Cutting an acyclic C₁₄H₁₆ dication into fragments: lower bounds in the Hubbard model

The neutral parent is C₁₄H₁₆, with the SMILES C=CC=CC(C=CC=C)=C(C=C)C=C. Its 14 carbons, numbered in that order, have one π orbital each, and the 13 bonds are 1–2–…–9, 10–11–12, 13–14, 5–10 and 10–13. The Hamiltonian is H = −t Σ hᵢⱼ + U Σ nᵢ↑nᵢ↓, where hᵢⱼ = Σσ (c†ᵢσ cⱼσ + h.c.) hops along a bond. Here t = 1 and U = 2, so energies are in units of t.

We bound E₀, the lowest energy of this finite lattice model with 12 π electrons, using interacting pieces of at most six atoms.

Bounds are rounded outwards (lower ones down, upper ones up, after a tiny safety margin that can shift even round values), unless marked “about”. Gaps and percentages come from the printed numbers.

From above, the best determinant found, which breaks spin symmetry with |n↑ − n↓| up to 0.43, gives −11.333 and a matrix-product state of bond dimension 200 gives E₀ ≤ −12.292, with a hopping energy of −15.6. For a lower bound, put xᵢ = nᵢ − 1 and qᵢ = xᵢ²/2. Since Σxᵢ = −2, the on-site terms equal 2Σqᵢ − 2, and any multiple μ(Σxᵢ + 2) can be subtracted. If H is cut into pieces, E₀ is at least the sum of their lowest eigenvalues, each taken over all electron numbers N and spins S (Anderson's bound).

Start with the bonds. Each term is shared equally among those of the 13 pieces that contain it. Here μ = −1.8, which leaves a constant of 1.6. Like pieces share a row.

piece | how many | N, S | energy ≥
−h₁₂ + 2q₁ + q₂ + 1.8x₁ + 0.9x₂ | 4 | 1, 1/2 | −1.620
−h₂₃ + q₂ + q₃ + 0.9(x₂ + x₃) | 4 | 2, 0 | −1.562
−h₄₅ + q₄ + (2/3)q₅ + 0.9x₄ + 0.6x₅ | 4 | 2, 0 | −1.641
−h₅,₁₀ + (2/3)(q₅ + q₁₀) + 0.6(x₅ + x₁₀) | 1 | 2, 0 | −1.695

So E₀ ≥ 1.6 − 4×1.620 − 4×1.562 − 4×1.641 − 1.695 = −19.387. The pieces' ground states disagree: ⟨q₄⟩ is 0.189 in {3, 4} but 0.203 in {4, 5} (the symmetry-averaged trial state has 0.190). Moving a little of a term to the piece where it contributes the higher energy raises the sum.

The next table tunes the shares, then adds a free-electron piece that spans the whole graph (its minimum is −Σ|one-electron levels|), and then lets overlapping pieces trade terms Sᵢ·Sⱼ, xᵢxⱼ and longer hops that cancel in the sum. Each entry has its own tuned μ. A piece that lies inside a larger one is dropped.

pieces | how many | atoms in each | equal | tuned | free piece | trades | gap/hopping energy | seconds
bonds | 13 | 2 | −19.133 | −18.979 | −14.666 | −14.666 | 15% | 1.4
stars (an atom and its neighbours) | 10 | 3–4 | −14.201 | −13.619 | −13.456 | −13.105 | 5.2% | 2.1
connected triples | 14 | 3 | −15.073 | −14.231 | −13.533 | −13.271 | 6.3% | 2.6
connected sets of four | 18 | 4 | −14.980 | −13.169 | −13.079 | −12.795 | 3.2% | 6.5
bonds with all their neighbours | 9 | 4–6 | −14.557 | −12.967 | −12.954 | −12.664 | 2.4% | 17

For the bonds with all their neighbours, the three steps remove 70%, 1% and 13% of the equal shares' gap. Without the free piece, the tuned bonds do worse than simply dropping U, which gives about −16.50.

Here is a whole certificate on the bonds with all their neighbours, with the shares from the column “tuned” rounded. Here μ = −0.83, which leaves a constant of −0.34. Two pieces are left with no terms. Copies are images under the symmetries of H. A piece's slack is its mean in the symmetry-averaged trial state less its bound.

piece | copies | N, S | energy ≥ | slack
−(h₁₂ + h₂₃) − 0.74h₃₄ + 2(q₁ + q₂) + 1.81q₃ + 0.79q₄ + 0.83(x₁ + x₂) + 0.65x₃ + 0.4x₄ | 2 | 3, 1/2 | −2.684 | 0.083
−0.26h₃₄ − 0.6h₄₅ − 0.4h₅₆ − 0.31h₅,₁₀ + 0.19q₃ + 1.01q₄ + 0.94q₅ + 0.2q₆ + 0.07q₁₀ + 0.18x₃ + 0.41x₄ + 0.42x₅ + 0.02x₆ + 0.01x₁₀ | 2 | 5, 1/2 | −1.484 | 0.165
−0.01x₅ + 0.01x₁₀ | 1 | 2, 0 | −0.021 | 0.020
−0.19h₅,₁₀ − 0.74h₁₀,₁₁ − 0.26h₁₀,₁₃ − h₁₁,₁₂ + 0.06q₅ + 0.93q₁₀ + 1.84q₁₁ + 2q₁₂ + 0.16q₁₃ + 0.4x₁₀ + 0.8x₁₁ + 0.83x₁₂ + 0.03x₁₃ | 2 | 4, 0 | −2.151 | 0.095

So E₀ ≥ −0.34 − 2×2.684 − 2×1.484 − 0.021 − 2×2.151 = −12.999. The slacks of all copies add up to 0.706, which is this certificate's gap up to rounding, and 47% of that lies in the piece on {3, 4, 5, 6, 10} and its image. The best entry in the table of all the cuts gives −12.664 ≤ E₀ ≤ −12.292.